Temple's bound for an excited level of Be₄LiH₂²⁰⁺ as a piece of the body-centred cubic lattice

Nuclei 1–7, of charges 4, 4, 1, 3, 1, 4, 4, are fixed at (0,0,3), (0,2,1), (1,1,0), (1,1,2), (1,1,4), (2,0,1) and (2,2,3), in units of 1.2/√3. An electron in ℝ³, at distances r₁, …, r₇ from them, has H = −½Δ − 4/r₁ − 4/r₂ − 1/r₃ − 3/r₄ − 1/r₅ − 4/r₆ − 4/r₇ in atomic units. We enclose the lowest level E that transforms like z under D₂d, about the centroid, from a trial function's mean ⟨H⟩ and variance σ².

Bounds are rounded outwards (lower ones down, upper ones up), and gaps come from the printed numbers. Each basis's ⟨H⟩ and Eckart's numerator are rounded up, and ρ and Eckart's denominator down.

The point group D₂d makes the sites within {1,2,6,7} and {3,5} equivalent. The distances, which the sums use unrounded, are
site | to 1 | to 2 | to 3 | to 4 | to 5 | to 6 | to 7 | others' charge/distance, summed
1 | 0 | 1.96 | 2.30 | 1.2 | 1.2 | 1.96 | 1.96 | 9.89
3 | 2.30 | 1.2 | 0 | 1.39 | 2.77 | 1.2 | 2.30 | 12.7
4 | 1.2 | 1.2 | 1.39 | 0 | 1.39 | 1.2 | 1.2 | 14.8

All trial functions below have E's symmetry. If ρ is at most the next level of that symmetry, then ⟨(H−E)(H−ρ)⟩ ≥ 0, so E ≥ ⟨H⟩ − σ²/(ρ − ⟨H⟩) once ⟨H⟩ < ρ. Birman–Schwinger with N Sturmian shells on each of the 7 sites and a bounded tail certifies these floors under the first three such levels:
N | lowest | second | third | time
2 | −46.8 | −29.5 | −29.4 | 20 ms
4 | −27.5 | −16.4 | −15.0 | 20 ms
6 | −21.4 | −14.5 | −11.7 | 40 ms
8 | −19.3 | −14.1 | −11.2 | 80 ms
12 | −18.5 | −13.9 | −11.1 | 0.5 s
16 | −18.23 | −13.81 | −11.03 | 3.7 s
So take ρ = −13.9.

As a first trial function u, add up
2e^(−1.5rᵢ²) + 10e^(−8rᵢ²) + 7e^(−50rᵢ²) for i = 1,7, and its negative for i = 2,6.
With T = −½Δ and V = T − H, normalized u has ⟨T⟩ = 8.91, ⟨V⟩ = 26.61, ‖Tu‖² = 269.7, 2⟨Tu,Vu⟩ = 845.2 and ⟨V²⟩ = 957.4. So ⟨H⟩ is in [−17.71, −17.70] and σ² = ‖Hu‖² − ⟨H⟩² ≈ 269.7 − 845.2 + 957.4 − 313.4, from unrounded integrals, is at most 68.6, which gives E ≥ −17.71 − 68.6/3.8 ≥ −35.8.

Now give each site Gaussians with exponents 0.15×2.5ʲ, j = 0–32 for s, 0–16 for p, 0–7 for d and 2–5 for f, and keep their combinations of that symmetry; the interval integrals take 18 s. Temple uses the Ritz vector, and Lehmann's bound is Temple's maximized over the basis, which grows in j or in angular momentum, whichever gives the smaller σ². The split is the percentage of σ² within 0.03 of a site, from 0.03 to 0.3, and beyond 0.3 (uncertified).
basis | size | ⟨H⟩ | σ² ≤ | split | Temple | Lehmann | its gap/(−E)
s, j≤4 | 10 | −17.11 | 67.0 | 38/52/10 | −38.0 | −31.8 | 81%
s, j≤7 | 16 | −17.85 | 49.1 | 85/12/3 | −30.3 | −26.3 | 47%
s, j≤11 | 24 | −17.87 | 11.1 | 86/2/12 | −20.7 | −20.4 | 14%
s, j≤16 | 34 | −17.873 | 2.57 | 40/7/53 | −18.52 | −18.48 | 3.4%
sp, j≤16 | 102 | −18.077 | 1.03 | 90/1/9 | −18.33 | −18.29 | 1.2%
sp, j≤21 | 112 | −18.0777 | 0.195 | 48/4/48 | −18.125 | −18.122 | 0.24%
spd, j≤21 | 160 | −18.0828 | 0.101 | 93/1/6 | −18.107 | −18.106 | 0.13%
spd, j≤26 | 170 | −18.08285 | 0.0164 | 59/7/34 | −18.0868 | −18.0864 | 0.020%
spd, j≤32 | 182 | −18.08285 | 0.00768 | 12/15/73 | −18.0847 | −18.0843 | 0.0080%
spdf, j≤32 | 210 | −18.082961 | 0.00265 | 26/16/58 | −18.08360 | −18.08347 | 0.0028%
In the last row Temple's bound is 0.00265/4.18 ≈ 0.00063 under ⟨H⟩, and beats the Sturmian floor −18.23.

Raising the top exponent from 3.4×10⁷ to 3.3×10⁹ divides σ² by 6.2 and lifts Temple's bound by 0.020, while the unrounded ⟨H⟩ moves by less than 10⁻⁹. A missing cusp costs variance in proportion to (charge × ψ)² at the site. The best ψ has |ψ| = 2.2 at {1,2,6,7}, |ψ| = 0.086 at {3,5} and |ψ| < 0.0001 at {4}, which, counting every site, predicts shares of 100%, <1% and <1%; within 0.03 of the sites, the row spd, j≤21 has 100%, <1% and <1%.

Leaving out some of the 210 functions moves the two unrounded bounds as follows:
left out | ⟨H⟩ rises by | Lehmann falls by
j>11 | 9.2×10⁻⁵ | 0.61
exponents up to 0.375 | 2.7×10⁻⁶ | 2.0×10⁻⁵
p | 0.014 | 0.061
d | 0.0042 | 0.015
f | 0.00011 | 0.00076
those on {1,2,6,7} | 2.1 | 2.2
those on {3,5} | 0.00050 | 0.0021
those on {4} | 0.0024 | 0.0060

The second level's floor from N = 2, −29.5, is under E itself and can't serve as ρ. With ρ = −16.4 from N = 4, Temple's last gap would be 0.0016 in place of 0.00063. Lehmann's method with two levels under ρ = −11.1 gives E ≥ −18.08327. Its floor for the second level of this symmetry, with the second Ritz value, puts that level in [−13.7659, −13.7643], which is [4.3170, 4.3190] above E. By Eckart's inequality, at most (⟨H⟩ − E)/(ρ − E) ≤ 0.00031/4.18 ≤ 7.5×10⁻⁵ of the last Ritz vector's squared norm lies outside the true state. Altogether −18.08327 ≤ E ≤ −18.082961.